(s + p)⊗t₁ᵤ pseudo-Jahn–Teller model: bounds on ⟨σz⟩

A level |s⟩ (σz = −1) and three degenerate levels |i⟩ (σz = +1) are mixed by three degenerate vibrations aᵢ. Their number of quanta, N = Σaᵢ†aᵢ, has no cut-off, and in units of one quantum
H = N + 0.1σz + Σᵢ(|s⟩⟨i| + |i⟩⟨s|)(aᵢ + aᵢ†).
Enclose ⟨σz⟩ in the lowest of the states that H connects to |s⟩ with no quanta.

Bounds are rounded outwards (lower ones down, upper ones up), and pivots are rounded down. Widths come from the printed numbers.

Rotations and reflections leave one state for each N: (Σaᵢ†²)ʲ on the starting state for N = 2j, and Σaᵢ†|i⟩⟨s| on that for N = 2j+1. Raising an |s⟩ state gives Σaᵢaᵢ† = N + 3 as the squared norm, and lowering it gives N. In this chain d(n) = ⟨n|H|n⟩ and β(n) = ⟨n−1|H|n⟩², counting sites from 0.
d(2j) = 2j − 0.1, β(2j) = 2j.
d(2j+1) = (2j+1) + 0.1 = 2j + 1.1, β(2j+1) = 2j+3.
Thus d = −0.1, 1.1, 1.9, 3.1, 3.9, 5.1, 5.9, 7.1, … and β = 0, 3, 2, 5, 4, 7, 6, 9, ….

The lowest state is a trial state for H + εσz, whose lowest level therefore obeys E(ε) ≤ E(0) + ε⟨σz⟩. So E(0) is needed from above, and E(±ε) from below. The state ψ = (100, −91, 56, −33, 15, −7, 3, −1) has Σψ² = 22790 and Σdψ² = −1000 + 9109.1 + 5958.4 + 3375.9 + 877.5 + 249.9 + 53.1 + 7.1 = 18631, and the links subtract 2(9100√3 + 5096√2 + 1848√5 + 495√4 + 105√7 + 21√6 + 3√9) ≥ 56857.9, so ⟨H⟩ ≤ (18631 − 56857.9)/22790 ≤ −1.6773. Its own value of σz, (−10000 + 8281 − 3136 + 1089 − 225 + 49 − 9 + 1)/22790 ≈ −0.173, is no bound.

For ε = 0.05, d(2j) = 2j − 0.15 and d(2j+1) = 2j + 1.15. For any weight q > 0, a link can lower the energy by at most qψ(n)² + (β/q)ψ(n−1)², by a completed square. So H ≥ diag R, with R(n) = d(n) − q(n) − β(n+1)/q(n+1) and q(0) = 0. The weights q(2j) = 0.625(2j) and q(2j+1) = 0.625(2j+3) give
R(2j) = 2j − 0.15 − 0.625(2j) − 1.6 = 0.75j − 1.75,
R(2j+1) = 2j + 1.15 − 0.625(2j+3) − 1.6 = 0.75j − 2.325.
Beyond site 7, R(n) ≥ R(9) = 0.675 ≥ x = −1.687, so there the pivots of H − x, eliminated inwards by p(n) = d(n) − x − β(n+1)/p(n+1), are at least q(n). From q(8) = 5, rounding down:
p(7): 8.837 − 8/5 → 7.237
p(6): 7.537 − 9/7.237 → 6.2933
p(5): 6.837 − 6/6.2933 → 5.8836
p(4): 5.537 − 7/5.8836 → 4.3472
p(3): 4.837 − 4/4.3472 → 3.9168
p(2): 3.537 − 5/3.9168 → 2.2604
p(1): 2.837 − 2/2.2604 → 1.9522
p(0): 1.537 − 3/1.9522 → 0.0002
All are positive, so E(0.05) ≥ −1.687.

For ε = −0.05, d(2j) = 2j − 0.05 and d(2j+1) = 2j + 1.05. The same q gives R(2j) = 0.75j − 1.65 and R(2j+1) = 0.75j − 2.425. Beyond site 7, R(n) ≥ R(9) = 0.575 ≥ x = −1.6695, and from q(8) = 5:
p(7): 8.7195 − 8/5 → 7.1195
p(6): 7.6195 − 9/7.1195 → 6.3553
p(5): 6.7195 − 6/6.3553 → 5.7754
p(4): 5.6195 − 7/5.7754 → 4.4074
p(3): 4.7195 − 4/4.4074 → 3.8119
p(2): 3.6195 − 5/3.8119 → 2.3078
p(1): 2.7195 − 2/2.3078 → 1.8528
p(0): 1.6195 − 3/1.8528 → 0.0003
So E(−0.05) ≥ −1.6695.

Hence ⟨σz⟩ ≥ (−1.687 + 1.6773)/0.05 = −0.194 and ⟨σz⟩ ≤ (−1.6773 + 1.6695)/0.05 = −0.156. With more digits in the energies:
last site kept | ε | lower | upper | width/range of σz
3 | ±0.1 | −0.91 | 0.64 | 0.78
3 | ±0.01 | −7.7 | 7.4 | 7.6
3 | ±0.001 | −76 | 75 | 76
7 | ±0.1 | −0.198 | −0.152 | 0.023
7 | ±0.01 | −0.185 | −0.166 | 0.0095
7 | ±0.001 | −0.25 | −0.10 | 0.075
12 | ±0.1 | −0.198 | −0.153 | 0.023
12 | ±0.01 | −0.1777 | −0.1732 | 0.0023
12 | ±0.001 | −0.17567 | −0.17522 | 2.3e-4

The curvature −E″(0) ≈ 0.43 adds about 0.43|ε| to the width at small ε, while errors in the energies are divided by |ε|. From the row with last site 12 and ε = ±0.001, −0.17567 ≤ ⟨σz⟩ ≤ −0.17522.